Going beyond T2′ by ruling out fractions of an electron

Example 1: H₆⁻ as a straight chain with spacings 2.30 and 2.75 Å in turn (doublet), in 6-311G

H₆⁻, as a straight chain with spacings 2.30 and 2.75 Å in turn. Its nuclei are fixed at these points, in Å:
H1 0 0 −6.2
H2 0 0 −3.9
H3 0 0 −1.15
H4 0 0 1.15
H5 0 0 3.9
H6 0 0 6.2
We keep all 7 electrons in 18 localized ROHF/6-311G orbitals of the doublet. They are 3 filled, 1 half filled, 2 empty valence and 12 outer.

H is the Hamiltonian in these orbitals, defined by its integrals rounded to doubles, and E₀ is its lowest doublet energy, in this finite basis and not the continuum. Energies are in millihartree, measured from the Hartree–Fock energy, rounded to −2.78574 hartree. Hartree–Fock means the solution that our iterations reach, which need not be the lowest. Bounds are proved, rounding errors included, and other numbers are only computed. The bounds are rounded outwards, and the windows between them come from the printed numbers, as do percentages. A solve can stop short of its optimum, usually by under 0.1 millihartree, so two solves of the same program can differ slightly.

A lower bound L comes from a semidefinite program that writes H − L as a sum of squares, plus terms that vanish at this electron number and spin. The P, Q and G conditions supply the squares O†O in which O is a sum of terms a_p a_q (P), of terms a†_p a†_q (Q), or of terms a†_p a_q and a constant (G). The T2′ condition supplies (C + u)†(C + u) + (C + v)(C + v)†, whose three-body parts cancel. Here C is a sum of cubic terms a†_p a_q a_r, and u and v are sums of single annihilators. We take the state with S_z = S, and use the terms of T2′ that change S_z by ½. The dual program minimizes the energy over one- and two-electron density matrices that give the vanishing terms a zero mean and no allowed square a negative one. No real state need have these relaxed density matrices.

An upper bound comes from a trial state, for which we try two or more choices of orbitals and starting point, suggested by a rough solve with T2′, and keep the most promising. Apart from the bound, we compute the state's second-order perturbation correction, from a random sample of its terms if there are too many to sum. After the rough solve, each solve starts near the trial state's density matrices or from an earlier solution, so a relaxed value that hardly affects the lower bound can stay too close to the trial state's.

A selected-CI trial state of about 200,000 determinants in natural orbitals gives E₀ ≤ −256.0, and second-order perturbation theory would lower its energy by less than 0.01. P, Q and G give E₀ ≥ −292.6, so the window between the bounds is 36.6 wide. Adding T2′ gives E₀ ≥ −275.9, a window of 19.9. The rest of T2′, and the T1 condition, whose C is a sum of terms a_p a_q a_r, would together add 16.9.

To see what the relaxed density matrices of T2′ still get wrong, we recombine the orbitals into orthonormal ones that each lie on one atom. Outer orbitals lie beyond the valence shells.
number | orbital | occupation in the trial state | relaxed
1 | s(H1) | 1.09 | 1.15
2 | s(H2) | 1.12 | 1.17
3 | s(H3) | 1.23 | 1.10
4 | s(H4) | 1.23 | 1.10
5 | s(H5) | 1.12 | 1.17
6 | s(H6) | 1.09 | 1.15
7, 8 | outer(H1) | 0.02 | 0.02
9, 10 | outer(H2) | 0.02 | 0.02
11, 12 | outer(H3) | 0.02 | 0.02
13, 14 | outer(H4) | 0.02 | 0.02
15, 16 | outer(H5) | 0.02 | 0.02
17, 18 | outer(H6) | 0.02 | 0.02

The number N_A of electrons in any set A of these orbitals has integer eigenvalues, so (N_A − k)(N_A − k − 1) ≥ 0 for every integer k. If N_A has the mean k + f, with 0 ≤ f < 1, this says that its variance is at least f(1 − f). That is a condition on the two-electron density matrix, but P, Q, G and T2′ don't always imply it. Where it fails, we let X be the sum of the most violated of these operators, and bound H − μX, which lies below H for μ ≥ 0. The bound is concave in μ, and its slope is minus the relaxed mean of X. So the first slope limits the gain, and the best μ is where that mean changes sign. We round the largest possible gains up.

Each of up to four rounds tests one or more sets that hold all the orbitals of an atom or a fragment. Later rounds skip those that were far from violated, but always keep the tightest. Each round also runs a local search over all sets from 300 random starts, but we list and use the set that this finds only if it is violated by at least 0.01, and by 15% more than the others. We start at the μ whose largest possible gain is about 45% of the distance from the bound to the trial energy with its second-order correction, and choose up to five more from the results so far and the distance that is left.

Round 1.
set | mean and variance in the trial state | relaxed | relaxed variance − f(1 − f)
A1 = {1, 7, 8}, on H1 | 1.105, 0.132 | 1.176, 0.184 | 0.184 − 0.176·0.824 = 0.039
A2 = {2, 9, 10}, on H2 | 1.138, 0.190 | 1.198, 0.220 | 0.220 − 0.198·0.802 = 0.061
A3 = {3, 11, 12}, on H3 | 1.256, 0.238 | 1.125, 0.157 | 0.157 − 0.125·0.875 = 0.048
A4 = {4, 13, 14}, on H4 | 1.256, 0.238 | 1.125, 0.157 | 0.157 − 0.125·0.875 = 0.048
A5 = {5, 15, 16}, on H5 | 1.138, 0.190 | 1.198, 0.220 | 0.220 − 0.198·0.802 = 0.061
A6 = {6, 17, 18}, on H6 | 1.105, 0.132 | 1.177, 0.184 | 0.184 − 0.177·0.823 = 0.038
A7 = {5, 6, 14–18}, found by a search | 2.245, 0.199 | 2.376, 0.077 | 0.077 − 0.376·0.624 = −0.158
Take X = (N_A7 − 2)(N_A7 − 3), whose relaxed mean is −0.158.
μ | largest possible gain | E₀ ≥ | gain | relaxed mean of N_A7 | of X
57 | 9.1 | −270.4 | 5.5 | 2.27 | −0.024
74 | 11.7 | −270.2 | 5.7 | 2.24 | 0.012
We keep μ = 74, which leaves a window of 14.2.

Round 2, keeping what we have subtracted so far.
set | mean and variance in the trial state | relaxed | relaxed variance − f(1 − f)
A1 | 1.105, 0.132 | 1.200, 0.198 | 0.198 − 0.200·0.800 = 0.038
A2 | 1.138, 0.190 | 1.195, 0.220 | 0.220 − 0.195·0.805 = 0.063
A3 | 1.256, 0.238 | 1.137, 0.163 | 0.163 − 0.137·0.863 = 0.045
A4 | 1.256, 0.238 | 1.230, 0.226 | 0.226 − 0.230·0.770 = 0.049
A5 | 1.138, 0.190 | 1.151, 0.197 | 0.197 − 0.151·0.849 = 0.069
A6 | 1.105, 0.132 | 1.087, 0.117 | 0.117 − 0.087·0.913 = 0.038
A8 = {1, 2, 7–10, 12}, found by a search | 2.244, 0.199 | 2.396, 0.076 | 0.076 − 0.396·0.604 = −0.163
Take X = (N_A8 − 2)(N_A8 − 3), whose relaxed mean is −0.163.
μ | largest possible gain | E₀ ≥ | gain | relaxed mean of N_A8 | of X
39 | 6.4 | −265.5 | 4.7 | 2.34 | −0.077
78 | 12.8 | −264.5 | 5.7 | 2.28 | 0.023
57 | 9.3 | −264.5 | 5.7 | 2.31 | −0.019
69 | 11.3 | −264.4 | 5.8 | 2.29 | 0.006
We keep μ = 69, which leaves a window of 8.4.

Round 3, keeping what we have subtracted so far.
set | mean and variance in the trial state | relaxed | relaxed variance − f(1 − f)
A1 | 1.105, 0.132 | 1.121, 0.144 | 0.144 − 0.121·0.879 = 0.038
A2 | 1.138, 0.190 | 1.168, 0.207 | 0.207 − 0.168·0.832 = 0.067
A3 | 1.256, 0.238 | 1.213, 0.216 | 0.216 − 0.213·0.787 = 0.048
A4 | 1.256, 0.238 | 1.218, 0.219 | 0.219 − 0.218·0.782 = 0.049
A5 | 1.138, 0.190 | 1.165, 0.206 | 0.206 − 0.165·0.835 = 0.068
A6 | 1.105, 0.132 | 1.115, 0.140 | 0.140 − 0.115·0.885 = 0.038
A9 = {1–3, 7–12}, found by a search | 3.500, 0.264 | 3.502, 0.146 | 0.146 − 0.502·0.498 = −0.104
Take X = (N_A9 − 3)(N_A9 − 4), whose relaxed mean is −0.104.
μ | largest possible gain | E₀ ≥ | gain | relaxed mean of N_A9 | of X
36 | 3.8 | −262.5 | 1.9 | 3.50 | 0.000
We keep μ = 36, which leaves a window of 6.5.

Round 4, keeping what we have subtracted so far.
set | mean and variance in the trial state | relaxed | relaxed variance − f(1 − f)
A1 | 1.105, 0.132 | 1.120, 0.143 | 0.143 − 0.120·0.880 = 0.037
A2 | 1.138, 0.190 | 1.150, 0.196 | 0.196 − 0.150·0.850 = 0.068
A3 | 1.256, 0.238 | 1.232, 0.230 | 0.230 − 0.232·0.768 = 0.052
A4 | 1.256, 0.238 | 1.233, 0.230 | 0.230 − 0.233·0.767 = 0.051
A5 | 1.138, 0.190 | 1.149, 0.196 | 0.196 − 0.149·0.851 = 0.069
A6 | 1.105, 0.132 | 1.117, 0.141 | 0.141 − 0.117·0.883 = 0.038
A10 = {3, 4, 11, 13}, found by a search | 2.511, 0.283 | 2.463, 0.234 | 0.234 − 0.463·0.537 = −0.015
Take X = (N_A10 − 2)(N_A10 − 3), whose relaxed mean is −0.015.
μ | largest possible gain | E₀ ≥ | gain | relaxed mean of N_A10 | of X
190 | 2.9 | −777.6 | −515.1 | 6.77 | 18.270
160 | 2.4 | −461.2 | −198.7 | 0.04 | 5.922
130 | 2.0 | −306.8 | −44.3 | 2.24 | 1.879
110 | 1.7 | −286.0 | −23.5 | 2.54 | 0.724
76 | 1.2 | −268.9 | −6.4 | 2.47 | 0.307
53 | 0.8 | −264.4 | −1.9 | 2.46 | 0.107
No try gains enough to keep, so we stop.
The best μ is smaller than any of these, and could gain at most 0.8.

So the best try gives E₀ ≥ −262.5, and these inequalities have closed 67% of the window that T2′ left. Using T1 and the rest of T2′ instead does better, and gives −259.0 ≤ E₀ ≤ −256.0. We haven't combined the two.

Example 2: the radical cation of thioacetaldehyde with its C2–S bond stretched to 2.85 Å, in STO-3G

The definitions and methods carry over from above, with every symbol now referring to this example.

C₂H₄S⁺, the radical cation of thioacetaldehyde (SMILES CC=S, with its heavy atoms numbered from the left), with its C2–S bond stretched from 1.61 to 2.85 Å. Its nuclei are fixed at these points, in Å:
C1 0 2.208 0
C2 0.703 0.929 0
S −0.348 −1.72 0
H4 0.317 2.801 −0.865
H5 −1.082 2.1 0
H6 0.317 2.801 0.865
H7 1.795 1.009 0
We keep 17 electrons in 16 localized ROHF/STO-3G orbitals of the doublet, and freeze 14 core electrons. They are 8 filled, 1 half filled and 7 empty valence.

Energies are in millihartree, measured from the Hartree–Fock energy, rounded to −469.85428 hartree.

A selected-CI trial state of about 1 million determinants in localized orbitals gives E₀ ≤ −217.9, and second-order perturbation theory would lower its energy by 0.09. P, Q and G give E₀ ≥ −314.6, so the window between the bounds is 96.7 wide. Adding T2′ gives E₀ ≥ −248.5, a window of 30.6. The rest of T2′, and the T1 condition, whose C is a sum of terms a_p a_q a_r, would together add 5.7.

To see what the relaxed density matrices of T2′ still get wrong, we recombine the orbitals into orthonormal ones that each lie on one atom. An arrow gives the neighbour that a hybrid points to.
number | orbital | occupation in the trial state | relaxed
1 | sp(C1→C2) | 0.98 | 0.96
2 | sp(C2→C1) | 0.98 | 1.00
3 | sp(C1→H4) | 1.10 | 1.10
4 | s(H4) | 0.88 | 0.85
5 | sp(C1→H5) | 1.10 | 1.12
6 | s(H5) | 0.89 | 0.87
7 | sp(C1→H6) | 1.10 | 1.10
8 | s(H6) | 0.88 | 0.85
9 | sp(C2→S) | 1.02 | 1.10
10 | p(S→C2) | 1.11 | 1.06
11 | sp(C2→H7) | 1.05 | 1.08
12 | s(H7) | 0.90 | 0.87
13 | s(S) | 2.00 | 2.00
14 | pz(S) | 1.04 | 1.21
15 | p(S) | 1.00 | 1.11
16 | pz(C2) | 0.98 | 0.72

Round 1.
set | mean and variance in the trial state | relaxed | relaxed variance − f(1 − f)
A1 = {10, 13–15}, on S | 5.146, 0.145 | 5.381, 0.058 | 0.058 − 0.381·0.619 = −0.178
A2 = {1, 3, 5, 7}, on C1 | 4.285, 1.406 | 4.282, 1.392 | 1.392 − 0.282·0.718 = 1.190
A3 = {2, 9, 11, 16}, on C2 | 4.026, 0.897 | 3.893, 0.863 | 0.863 − 0.893·0.107 = 0.767
Take X = (N_A1 − 5)(N_A1 − 6), whose relaxed mean is −0.178.
μ | largest possible gain | E₀ ≥ | gain | relaxed mean of N_A1 | of X
77 | 13.8 | −236.3 | 12.2 | 5.33 | −0.138
150 | 26.7 | −229.3 | 19.2 | 5.23 | −0.043
220 | 39.2 | −231.6 | 16.9 | 5.11 | 0.104
180 | 32.1 | −229.0 | 19.5 | 5.17 | 0.028
170 | 30.3 | −228.9 | 19.6 | 5.19 | 0.004
We keep μ = 170, which leaves a window of 11.0.

Round 2, keeping what we have subtracted so far.
set | mean and variance in the trial state | relaxed | relaxed variance − f(1 − f)
A1 | 5.146, 0.145 | 5.193, 0.160 | 0.160 − 0.193·0.807 = 0.004
A4 = {14, 15}, found by a search | 2.039, 0.038 | 2.120, 0.058 | 0.058 − 0.120·0.880 = −0.048
Take X = (N_A4 − 2)(N_A4 − 3), whose relaxed mean is −0.048.
μ | largest possible gain | E₀ ≥ | gain | relaxed mean of N_A4 | of X
100 | 4.8 | −338.6 | −109.7 | 0.29 | 5.433
79 | 3.8 | −265.4 | −36.5 | 1.35 | 1.962
59 | 2.9 | −233.6 | −4.7 | 1.78 | 0.924
51 | 2.5 | −230.8 | −1.9 | 2.14 | 0.160
30 | 1.5 | −229.0 | −0.1 | 2.09 | 0.040
12 | 0.6 | −228.6 | 0.3 | 2.09 | 0.005
We keep μ = 12, which leaves a window of 10.7.

Round 3, keeping what we have subtracted so far.
set | mean and variance in the trial state | relaxed | relaxed variance − f(1 − f)
A1 | 5.146, 0.145 | 5.175, 0.160 | 0.160 − 0.175·0.825 = 0.016
Too little violation is left in these sets to be worth another round.

So the best try gives −228.6 ≤ E₀ ≤ −217.9, and these inequalities have closed 65% of the window that T2′ left.

Example 3: BrF⁺ at 3.70 Å (doublet), in aug-cc-pVDZ

The definitions and methods carry over from above, with every symbol now referring to this example.

BrF⁺, with its nuclei 3.70 Å apart along z. We keep 13 electrons in 44 localized ROHF/aug-cc-pVDZ orbitals of the doublet, and freeze 30 core electrons. They are 6 filled, 1 half filled, 1 empty valence and 36 outer.

Energies are in millihartree, measured from the Hartree–Fock energy, rounded to −2671.09721 hartree.

A selected-CI trial state of about 1 million determinants in atom-centred orbitals gives E₀ ≤ −518.8, and second-order perturbation theory would lower its energy by 1.4. P, Q and G give E₀ ≥ −641.8, so the window between the bounds is 123.0 wide. Adding T2′ gives E₀ ≥ −541.8, a window of 23.0. The rest of T2′, and the T1 condition, whose C is a sum of terms a_p a_q a_r, would together add 3.5.

To see what the relaxed density matrices of T2′ still get wrong, we recombine the orbitals into orthonormal ones that each lie on one atom. An arrow gives the neighbour that a hybrid points to. Outer orbitals lie beyond the valence shells.
number | orbital | occupation in the trial state | relaxed
1 | s(Br) | 1.97 | 1.97
2 | px(Br) | 1.96 | 1.30
3 | p(Br→F) | 0.98 | 1.42
4 | p(F→Br) | 1.97 | 1.68
5 | s(F) | 1.98 | 1.98
6 | py(F) | 1.97 | 1.46
7 | px(F) | 0.99 | 1.63
8 | py(Br) | 0.99 | 1.37
9–26 | outer(Br) | 0.09 | 0.11
27–44 | outer(F) | 0.08 | 0.08

Round 1.
set | mean and variance in the trial state | relaxed | relaxed variance − f(1 − f)
A1 = {1–3, 8–26}, on Br | 5.999, 0.006 | 6.164, 0.008 | 0.008 − 0.164·0.836 = −0.129
Take X = (N_A1 − 6)(N_A1 − 7), whose relaxed mean is −0.129.
μ | largest possible gain | E₀ ≥ | gain | relaxed mean of N_A1 | of X
75 | 9.7 | −534.9 | 6.9 | 6.05 | −0.037
120 | 15.5 | −534.5 | 7.3 | 6.01 | 0.004
We keep μ = 120, which leaves a window of 15.7.

Round 2 still finds a violation, but its first solve doesn't converge, so we stop.

So the best try gives −534.5 ≤ E₀ ≤ −518.8, and these inequalities have closed 32% of the window that T2′ left.